A three-state model of the dipole moment μ_z of H₃SiI, bounded by hand

H₃SiI has Si–I in that order along the threefold axis z, and one H in the yz plane. It has Si–H = 1.49 Å, Si–I = 2.47 Å and ∠HSiI = 109°. Take the Coulomb Hamiltonian Ĥ of 6 electrons (36 more are frozen) in 8 orbitals: 9a₁² 6e⁴ of Hartree–Fock (RHF) in def2-TZVP (whose core potential replaces a further 28 electrons, not counted in the labels), and the span of their 5 most occupied MP2 natural virtuals. A is the dipole moment μ_z, Σqz over all charges q, about the centre of nuclear charge (in D).

Keep only the RHF determinant Φ and the normalized parts 9a₁ 6e → 10a₁ 7e of ĤΦ and 6e → 7e of AΦ. In that order, rounding defines a finite model. With rows separated by semicolons, the energy above Φ's, in 0.01 Eh, is
H = [0, 14, 0; 14, 114, 2; 0, 2, 61],
and A = −1.44 + 0.1B, with
B = [0, 0, 65; 0, −8, 61; 65, 61, 7].
Enclose ⟨B⟩ in the lowest eigenvector ψ of H, whose eigenvalue is E₀. Bounds are rounded outwards.

The bounds on s² and 2sΔ, and the second proof's energy U, are rounded up before they are used. Widths and the percentage come from the printed numbers.

Without its first row and column, H has Gershgorin discs that start at 114 − 2 = 112 and 61 − 2 = 59. By interlacing, its second eigenvalue is at least β = 59. The discs of B give −119 ≤ B ≤ 133. A trial vector with mean energy U and variance σ² is within an angle of ψ whose sine s obeys s² ≤ σ²/(σ² + (β − U)²). If B has mean b and variance Δ² in it, splitting ψ along and across it gives b − 2sΔ − s²(b + 119) ≤ ⟨B⟩ ≤ b + 2sΔ + s²(133 − b).

Φ itself has U = b = 0, σ² = 14² = 196 and Δ² = 65² = 4225. So s² ≤ 196/(196 + 59²) ≈ 0.0534, 2sΔ ≤ 30.1, and ⟨B⟩ lies in [−37, 38].

First-order perturbation theory gives (1, −14/114, 0/61), and 20 times that rounds to v = (20, −2, 0). Then v·v = 404, Hv = (−28, 52, −4) and Bv = (0, 16, 1178), so U = −664/404 ≈ −1.64356, σ² = 3504/404 − U² ≈ 5.9720, b = −32/404 ≈ −0.079 and Δ² = 1387940/404 − b² ≈ 3435. So s² ≤ 5.9720/(5.9720 + 60.644²) ≈ 0.00163, 2sΔ ≤ 4.74, and ⟨B⟩ lies in [−5.1, 4.9].

Correcting each entry but the first by its residual over H_ii − U gives (20, −2 − 48.7/115.6, 4/62.6), and 5 times that rounds to v = (100, −12, 0). Then v·v = 10144, Hv = (−168, 32, −24) and Bv = (0, 96, 5768), so U = −17184/10144 ≈ −1.6940063, σ² = 29824/10144 − U² ≈ 0.070406, b = −1152/10144 ≈ −0.114 and Δ² = 33279040/10144 − b² ≈ 3281. So s² ≤ 0.070406/(0.070406 + 60.694²) ≈ 1.92×10⁻⁵, 2sΔ ≤ 0.502, and ⟨B⟩ lies in [−0.7, 0.4].

Correcting each entry but the first by its residual over H_ii − U gives (100, −12 − 11.7/115.7, 24/62.7), and 5 times that rounds to v = (500, −61, 2). Then v·v = 253725, Hv = (−854, 50, 0) and Bv = (130, 610, 28793), so U = −430050/253725 ≈ −1.6949453, σ² = 731816/253725 − U² ≈ 0.011448, b = 85376/253725 ≈ 0.336 and Δ² = 829425849/253725 − b² ≈ 3269. So s² ≤ 0.011448/(0.011448 + 60.695²) ≈ 3.11×10⁻⁶, 2sΔ ≤ 0.202, and ⟨B⟩ lies in [0.13, 0.54].

A second proof needs no gap. If H + λB − L is positive, its mean in ψ gives λ⟨B⟩ ≥ L − E₀ ≥ L − U, with U = −1.69494 from the last v. Each L is just under the lowest eigenvalue of H + λB, found numerically, at the best of 12 round λ of each sign. For λ = 0.002 and L = −1.69461 that matrix is [1.69461, 14, 0.13; 14, 115.67861, 2.122; 0.13, 2.122, 62.70861]. Eliminating from the last row up, exactly but shown rounded, leaves [1.69434, 13.995601; 13.995601, 115.606804], and finally 1.69434 − 13.995601²/115.606804 ≈ 4×10⁻⁶. All pivots are positive, so ⟨B⟩ ≥ (−1.69461 + 1.69494)/0.002 = 0.165.

For λ = −0.002 and L = −1.69591 that matrix is [1.69591, 14, −0.13; 14, 115.71191, 1.878; −0.13, 1.878, 62.68191]. Eliminating from the last row up, exactly but shown rounded, leaves [1.69564, 14.003895; 14.003895, 115.655644], and finally 1.69564 − 14.003895²/115.655644 ≈ 1×10⁻⁵. All pivots are positive, so ⟨B⟩ ≤ (−1.69591 + 1.69494)/(−0.002) = 0.485.

The overlap of the first proof's intervals is 1.2 times narrower than the second's interval. Together they put ⟨B⟩ in [0.165, 0.4], and this model's ⟨A⟩ in [−1.4235, −1.4] D. Diagonalization (uncertified) gives E₀ = −1.69504, a second eigenvalue of 60.9 against β = 59, and ⟨B⟩ = 0.323, of whose size the width is 73%. With all ¹A′ states of these orbitals, ⟨A⟩ would be −1.53; the bounds cover neither the truncation nor the rounding.